Ground-state phase diagram of the Ising model on the three-layer bcc(100) film

The infinite three-layer bcc(100) film consists of the integer points (x, y, z) with x ≡ y ≡ z mod 2 and z = 0, 2 (type A) or 1 (type B), with metric R² = x² + y² + z². Each site has a spin σ = ±1, and H = Σ J σᵢσⱼ, counting each pair once, with couplings labelled by symmetry class.

class | R² | example | pairs per site
1 | 3 | (0,0,0) to (1,1,1), A–B | 8/3
2 | 4 | (0,0,0) to (2,0,0), A–A, Δz = 0 | 4/3
2′ | 4 | (−1,1,1) to (1,1,1), B–B | 2/3
3 | 8 | (0,0,0) to (2,0,2), A–A, Δz = ±2 | 4/3

Bound the ground-state energy per site, E₀, for all real J₁, J₂, J₂′ and J₃.

With spatial averages C = ⟨σᵢσⱼ⟩, the energy per site is E = (8/3)J₁C₁ + (4/3)J₂C₂ + (2/3)J₂′C₂′ + (4/3)J₃C₃. An inequality that holds in every state of a small cluster can be averaged over all the cluster's symmetry images. That makes it a linear constraint on these moments in any configuration, periodic or not. Below, a, b, c, … are the values on a cluster's sites, in order, and brackets give the classes of their pairs.

On the triangle a (0,0,0), b (1,1,1), c (2,0,2) [ab, bc in class 1; ac in 3], ⟨(a−b+c)²⟩ = 3 − 4C₁ + 2C₃ ≥ 1, as the sum is odd, so L₁ = 1 − 2C₁ + C₃ ≥ 0.
On the triangle a (0,0,0), b (−1,1,1), c (1,1,1) [ab, ac in 1; bc in 2′], (b+c−a)² ≥ 1 gives L₂ = 1 − 2C₁ + C₂′ ≥ 0.
On (0,0,0), (2,0,0), (1,1,1) [ac, bc in 1; ab in 2], (a+b−c)² ≥ 1 gives L₃ = 1 − 2C₁ + C₂ ≥ 0.
On the sites of L₁, (a+b+c)² ≥ 1 gives L₄ = 1 + 2C₁ + C₃ ≥ 0.
On the sites of L₂, (a+b+c)² ≥ 1 gives L₅ = 1 + 2C₁ + C₂′ ≥ 0.
On the sites of L₃, (a+b+c)² ≥ 1 gives L₆ = 1 + 2C₁ + C₂ ≥ 0.

These, with the obvious 1 − C₂ ≥ 0, 1 − C₂′ ≥ 0 and 1 − C₃ ≥ 0, enclose a polytope with 9 vertices. As E is linear, its least value at a vertex bounds E₀ from below.

vertex | k with Lₖ = 0 | C₁ | C₂ | C₂′ | C₃ | E
I | 1, 2, 3 | 1 | 1 | 1 | 1 | (8J₁ + 4J₂ + 2J₂′ + 4J₃)/3
II | 1, 4 | 0 | 1 | 1 | −1 | (4J₂ + 2J₂′ − 4J₃)/3
III | 4, 5, 6 | −1 | 1 | 1 | 1 | (4J₂ + 2J₂′ + 4J₃ − 8J₁)/3
IV | 2, 5 | 0 | 1 | −1 | 1 | (4J₂ − 2J₂′ + 4J₃)/3
V | 1, 2, 4, 5 | 0 | 1 | −1 | −1 | (4J₂ − 2J₂′ − 4J₃)/3
VI | 3, 6 | 0 | −1 | 1 | 1 | (2J₂′ + 4J₃ − 4J₂)/3
VII | 1, 3, 4, 6 | 0 | −1 | 1 | −1 | (2J₂′ − 4J₂ − 4J₃)/3
VIII | 2, 3, 5, 6 | 0 | −1 | −1 | 1 | (4J₃ − 4J₂ − 2J₂′)/3
IX | 1, 2, 3, 4, 5, 6 | 0 | −1 | −1 | −1 | (−4J₂ − 2J₂′ − 4J₃)/3

Periodic structures realize these:
I: σ = +1 everywhere.
II: σ = +1 only where z ≡ 2 mod 4 (3-site cell).
III: σ = −1 on type A and σ = +1 on type B.
IV: σ = +1 only where x + y + z ≡ 1 mod 4 (6-site cell).
V: σ = −1 only where 2x + 2y + z ≡ 1, 2, 6 mod 8 (6-site cell).
VI: σ = +1 only where x + y + z ≡ 0 mod 4 (6-site cell).
VII: σ = −1 only where 2x + 2y + z ≡ 0, 2 mod 8 (6-site cell).
VIII: σ = −1 only where x + y + z ≡ 0, 1 mod 4 (6-site cell).
IX: σ = −1 only where x − y ≡ 0 mod 4 (6-site cell).

As all 9 are realized, the bound is always exact. A realized vertex is a ground state wherever no adjacent vertex (in brackets) is lower, for example:
VII: J₁ + J₂ + J₃ ≥ 0 (I), J₂ ≥ 0 (II), J₂ + J₃ ≥ J₁ (III), J₃ ≥ 0 (VI), J₂′ ≤ 0 (IX).
VIII: 2J₁ + 2J₂ + J₂′ ≥ 0 (I), 2J₂ + J₂′ ≥ 2J₁ (III), J₂ ≥ 0 (IV), J₂′ ≥ 0 (VI), J₃ ≤ 0 (IX).
IX: 2J₁ + 2J₂ + J₂′ + 2J₃ ≥ 0 (I), 2J₂ + J₂′ + 2J₃ ≥ 2J₁ (III), J₂ ≥ 0 (V), J₂′ ≥ 0 (VII), J₃ ≥ 0 (VIII).

The last table starts from the box in which each moment has its own range, and admits the Lₖ by cluster size. It counts the region's vertices and those that a structure realizes. The searches whose results were kept took 0.4 s.

inequalities | vertices | realized | relative volume
none | 16 | 2 | 4.00
up to 3 sites | 9 | 9 | 1.00